Strictly correlated electrons in Sr⁴⁺ 1s² (2s,2p)⁸ (3s,3p)⁸ 3d¹⁰ (4s,4p)⁶

In the continuum and atomic units, Sr⁴⁺ is given a spherical model density ρ by Slater's rules, with ζ rounded to two decimals. Each shell's radial distribution is ∝ r²ⁿ exp(−2ζr): 1s² has n = 1, ζ = 38 − 0.3 = 37.7; (2s,2p)⁸ has n = 2, ζ = (38 − 7·0.35 − 2·0.85)/2 → 16.93; (3s,3p)⁸ has n = 3, ζ = (38 − 7·0.35 − 8·0.85 − 2)/3 → 8.92; 3d¹⁰ has n = 3, ζ = (38 − 9·0.35 − 18)/3 → 5.62; (4s,4p)⁶ has n = 3.7, ζ = (38 − 5·0.35 − 18·0.85 − 10)/3.7 → 2.96. Pairs at distance d repel with w = 1/d. V is the least mean repulsion of any plan, a joint distribution of the 34 positions with density ρ.

Bounds on V and on integrals are rounded outwards (lower ones down, upper ones up), and percentages come from the printed numbers unless stated otherwise. The tangent's constant term is rounded down.

Per electron, the shells have
shell | ⟨1/r⟩ | ⟨r⟩ | ⟨r²⟩ | mean 1/d with itself and later shells
1s | 37.7 | 0.0398 | 0.00211 | 23.56, 8.279, 2.973, 1.873, 0.8000
2sp | 8.46 | 0.148 | 0.0262 | 6.150, 2.911, 1.866, 0.8000
3sp | 2.97 | 0.392 | 0.176 | 2.303, 1.715, 0.7976
3d | 1.87 | 0.623 | 0.443 | 1.451, 0.7834
4sp | 0.800 | 1.42 | 2.25 | 0.6369
The Hartree energy is U = ½∬ρρ/d ≈ 2·23.56 + 16·8.279 + 16·2.973 + 20·1.873 + 12·0.8000 + 32·6.150 + 64·2.911 + 80·1.866 + 48·0.8000 + 32·2.303 + 80·1.715 + 48·0.7976 + 50·1.451 + 60·0.7834 + 18·0.6369 ≈ 1225. The unrounded terms give 1225.175, which is used below.

A first bound uses only ∫r²ρ ≈ 2·0.002111 + 8·0.02617 + 8·0.1760 + 10·0.4433 + 6·2.253 ≈ 19.57. As Σ_{i<j} d² = 34Σ|r_i|² − |Σr_i|², the mean d² of the 561 pairs is at most (2/33)·19.57 ≈ 1.186, and since w is falling and convex in d², V is at least 561 times w at that d²: V ≥ 515.

For a closed-form bound, project each position stereographically to a unit vector X in four dimensions, with r = 0.23 on the equator. Then 1/d = cc′/|X − X′| for c² = 0.46/(0.0529 + r²). By its tangent in |X − X′|² near 1.45², 1/|X − X′| is at least 0.7064 + 0.328 X·X′. The pair sums are squares of Σc and ΣcX less self-terms, and a mean square is at least the squared mean. With ∫ρc ≥ 52.63, ∫ρc² ≤ 103.7 and |∫ρcX| ≥ 1.01, this gives V ≥ ½[0.7064(52.63² − 103.7) + 0.328(1.01² − 103.7)] ≥ 924.

Upper bounds. The mean number N(r) within r is 1, 2, … at r = 0.0341, 0.0575, 0.0802, 0.0999, 0.118, 0.136, 0.155, 0.175, 0.198, 0.223, 0.251, 0.280, 0.309, 0.338, 0.366, 0.393, 0.421, 0.450, 0.480, 0.511, 0.544, 0.581, 0.621, 0.665, 0.717, 0.778, 0.852, 0.945, 1.06, 1.20, 1.37, 1.58, 1.88. Cut ρ into 3400 thin shells of equal weight, deal them into 100 equally likely configurations, optimize each one's angles and rotate it at random. Placing electrons at N(r) = t, 1 + t, 2 + t, … for 0 < t < 1 gives V ≤ 1050.90, the zigzag t, 2 − t, 2 + t, 4 − t, 4 + t, … gives 1049.38, and annealing the deal gives 1048.99 (45 s).

Lower bounds. Suppose w ≥ g = u(r) + u(r′) + Σ_{l≤L} K_l(r, r′) P_l(cos θ) at all radii and mutual angles θ, where each kernel K_l is positive semidefinite. Summed over all pairs and self-pairs, its term is a sum of squared multipole moments, which average at least those of ρ (zero for l > 0). So V ≥ 33∫ρu + ½∬ρρK₀ − ½Σ∫ρK_l(r, r). A semidefinite program finds g in 22 radial splines, and interval arithmetic checks it everywhere, lowering it slightly where needed. Gaps to the best plan are relative to U − V ≈ 176:
L | unknowns | V ≥ | gap | time | g at r = r′ = 0.42
0 | 253 | 807.52 | 137% | 9 s | 1.19
1 | 506 | 999.64 | 28% | 18 s | 1.68 + 0.74 cos θ
2 | 759 | 1033.01 | 9.1% | 21 s | 1.84 + 0.98 cos θ + 0.34 P₂
3 | 1012 | 1045.36 | 2.1% | 24 s | 1.94 + 1.19 cos θ + 0.59 P₂ + 0.22 P₃
4 | 1265 | 1047.66 | 0.76% | 32 s | 1.99 + 1.27 cos θ + 0.69 P₂ + 0.30 P₃ + 0.08 P₄
6 | 1771 | 1048.05 | 0.53% | 48 s | 2.01 + 1.32 cos θ + 0.76 P₂ + 0.37 P₃ + 0.14 P₄ + 0.03 P₅
8 | 2277 | 1048.12 | 0.49% | 73 s | 2.01 + 1.32 cos θ + 0.76 P₂ + 0.37 P₃ + 0.14 P₄ + 0.03 P₅
Terms of g under 0.005 in size are left out.

So 1048.12 ≤ V ≤ 1048.99, and rounding outwards, −177.06 ≤ V − U ≤ −176.18. What follows is uncertified. In the best plan, multipole fluctuations account for 3% of the unrounded gap (l = 1), 4% (l = 2), 4% (l = 3), 4% (l = 4), 2% (l = 5) and 3% (l = 7). The rest is any other l, w − g on the plan's pairs, and discretization. The point-charge-plus-continuum model of V − U, −1.451∫ρ^(4/3) + 0.005317∫|∇ρ|²/ρ^(4/3) ≈ −183.08 + 6.74 = −176.34, lies inside that bracket.

The bound's derivative approximates the Kantorovich potential v = δV/δρ; a trap −v would balance the repulsion. The last three columns are averages over the best plan, for an electron at r and for the count within r:
r | N(r) | ρ | v − v(2.4) | r² × outward force | distance to nearest neighbour | count's variance
0.015 | 0.21 | 11168 | 128 | 0.05 | 0.070 | 0.2
0.025 | 0.60 | 5496 | 125 | 0.20 | 0.064 | 0.2
0.1 | 4.01 | 427 | 97.5 | 3.17 | 0.099 | 0.2
0.17 | 7.76 | 132 | 79.1 | 6.40 | 0.14 | 0.9
0.27 | 11.64 | 38 | 61.5 | 10.31 | 0.22 | 0.7
0.37 | 15.16 | 21 | 49.6 | 13.79 | 0.28 | 0.9
0.47 | 18.68 | 12 | 40.8 | 16.85 | 0.34 | 1.0
0.6 | 22.50 | 5.5 | 32.3 | 20.16 | 0.42 | 1.2
0.79 | 26.17 | 1.8 | 23.6 | 23.71 | 0.54 | 1.1
1.2 | 29.97 | 0.36 | 12.4 | 27.85 | 0.84 | 0.4
2.1 | 33.45 | 0.028 | 1.89 | 31.13 | 1.6 | 0.2
2.4 | 33.77 | 0.0098 | 0 | 31.78 | 1.9 | 0.2

How closely the rounded series for g follow w at r = r′ = 0.42 (rounded and not yet lowered, they can slightly exceed it):
θ | w | L = 1 | L = 2 | L = 4 | L = 8
15° | 9.12 | 2.39 | 3.09 | 4.13 | 4.38
30° | 4.60 | 2.32 | 2.90 | 3.62 | 3.74
45° | 3.11 | 2.20 | 2.62 | 2.97 | 3.00
60° | 2.38 | 2.05 | 2.29 | 2.38 | 2.38
75° | 1.96 | 1.87 | 1.96 | 1.95 | 1.95
90° | 1.68 | 1.68 | 1.67 | 1.68 | 1.68
105° | 1.50 | 1.49 | 1.45 | 1.50 | 1.50
120° | 1.37 | 1.31 | 1.31 | 1.38 | 1.37
150° | 1.23 | 1.04 | 1.20 | 1.23 | 1.23
180° | 1.19 | 0.94 | 1.20 | 1.19 | 1.19

Each program's dual is a relaxed pair distribution. In any plan 34 + 2⟨Σ_{i<j} P_l(cos θ)⟩ is a mean square, but these distributions need to keep it nonnegative only for l ≤ L:
l | L = 1 | L = 2 | L = 4 | L = 8 | plan
1 | 0.3 | 0.2 | 0.2 | 0.2 | 0.2
2 | −510 | 1.5 | 1.3 | 1.0 | 1.7
3 | 80 | −504 | 1.7 | 2.5 | 2.4
4 | 427 | 371 | 13 | 12 | 10
5 | −22 | 8 | −138 | 29 | 25
6 | −271 | 357 | 220 | 101 | 63